Intensity-dependent Rabi model: third level of a sector

A doublet (σz = ±1, σ₊ = σ₋† = |↑⟩⟨↓|) couples to an untruncated oscillator a. In units of a's quantum,
H = a†a + 0.1σz + 0.1(a√(a†a) + √(a†a)a†)(σ₊ + σ₋).
Enclose the third-lowest eigenvalue E among the states that H connects to |0,↓⟩ (no quanta).

Bounds are rounded outwards (lower ones down, upper ones up). Gaps and percentage errors come from the printed numbers.

a√(a†a)σ₊ annihilates |0,↓⟩, and √(a†a)a†σ₊ and √(a†a)a†σ₋ alternately generate |0,↓⟩, |1,↑⟩, |2,↓⟩, |3,↑⟩, |4,↓⟩, …. In this chain d(n) = ⟨n|H|n⟩ and β(n) = ⟨n−1|H|n⟩², counting sites from 0.
|2j,↓⟩: d(2j) = 2j − 0.1, β(2j) = 0.01(2j)².
|2j+1,↑⟩: d(2j+1) = (2j+1) + 0.1 = 2j + 1.1, β(2j+1) = 0.01(2j+1)².
Thus d = −0.1, 1.1, 1.9, 3.1, 3.9, 5.1, 5.9, 7.1, … and β = 0, 0.01, 0.04, 0.09, 0.16, 0.25, 0.36, 0.49, ….

For any weight q > 0, a link can lower the energy by at most qψ(n)² + (β/q)ψ(n−1)², by a completed square. So H ≥ diag R, with R(n) = d(n) − q(n) − β(n+1)/q(n+1) and q(0) = 0. For the tail, q(2j) = 0.32(2j) and q(2j+1) = 0.32(2j+1) give
R(2j) = 2j − 0.1 − 0.32(2j) − 0.03125(2j+1) = 1.2975j − 0.13125,
R(2j+1) = 2j + 1.1 − 0.32(2j+1) − 0.03125(2j+2) = 1.2975j + 0.7175.
Beyond site 5, R(n) ≥ R(6) = 3.76125 ≥ x = 1.873, so there the pivots of H − x, eliminated inwards by p(n) = d(n) − x − β(n+1)/p(n+1), are at least q(n). From q(6) = 1.92, rounding down:
p(5): 3.227 − 0.36/1.92 → 3.039
p(4): 2.027 − 0.25/3.039 → 1.944
p(3): 1.227 − 0.16/1.944 → 1.144
p(2): 0.027 − 0.09/1.144 → −0.052
p(1): −0.773 + 0.04/0.052 → −0.004
p(0): −1.973 + 0.01/0.004 → 0.527
With two negative pivots, Sylvester's law of inertia allows at most two levels below x, so E ≥ 1.873.

Cutting the chain after site 5 can only raise each level (Ritz). At x = 1.875, rounding up:
p(5): 3.225 → 3.225
p(4): 2.025 − 0.25/3.225 → 1.948
p(3): 1.225 − 0.16/1.948 → 1.143
p(2): 0.025 − 0.09/1.143 → −0.053
p(1): −0.775 + 0.04/0.053 → −0.02
p(0): −1.975 + 0.01/0.02 → −1.475
Three are negative, so E < 1.875.

Likewise, with more digits and enough sites to converge, for levels 1 to 4:
level | uncoupled | lower | upper
1 | −0.1 | −0.1085 | −0.1084
2 | 1.1 | 1.0583 | 1.0584
3 | 1.9 | 1.8734 | 1.8735
4 | 3.1 | 2.9826 | 2.9827
Levels 2 and 3 stay at least 0.815 apart.

Levels 2 to 4 have the mean spacing D ≈ 0.962. Each row is a separate certificate, whose pivots keep more digits than the worked ones.
last site kept | lower (pivots) | upper (chain cut there) | gap/D | time
2 | 1.859 | 1.948 | 0.093 | 3 ms
3 | 1.8707 | 1.8781 | 0.0077 | 4 ms
4 | 1.87321 | 1.87362 | 4.3e-4 | 4 ms
5 | 1.873409 | 1.873422 | 1.4e-5 | 3 ms
6 | 1.87341566 | 1.87341600 | 3.5e-7 | 4 ms
7 | 1.8734158512 | 1.8734158584 | 7.5e-9 | 3 ms

The uncertified eigenvector's largest weights are 87.7% on |2,↓⟩, 6.0% on |3,↑⟩ and 5.9% on |1,↑⟩, with ⟨a†a⟩ ≈ 2.01 and ⟨σz⟩ ≈ −0.760. Second-order perturbation theory about site 2 gives 1.9 + 0.04/0.8 − 0.09/1.2 ≈ 1.8750, which is too high by 0.16% of D.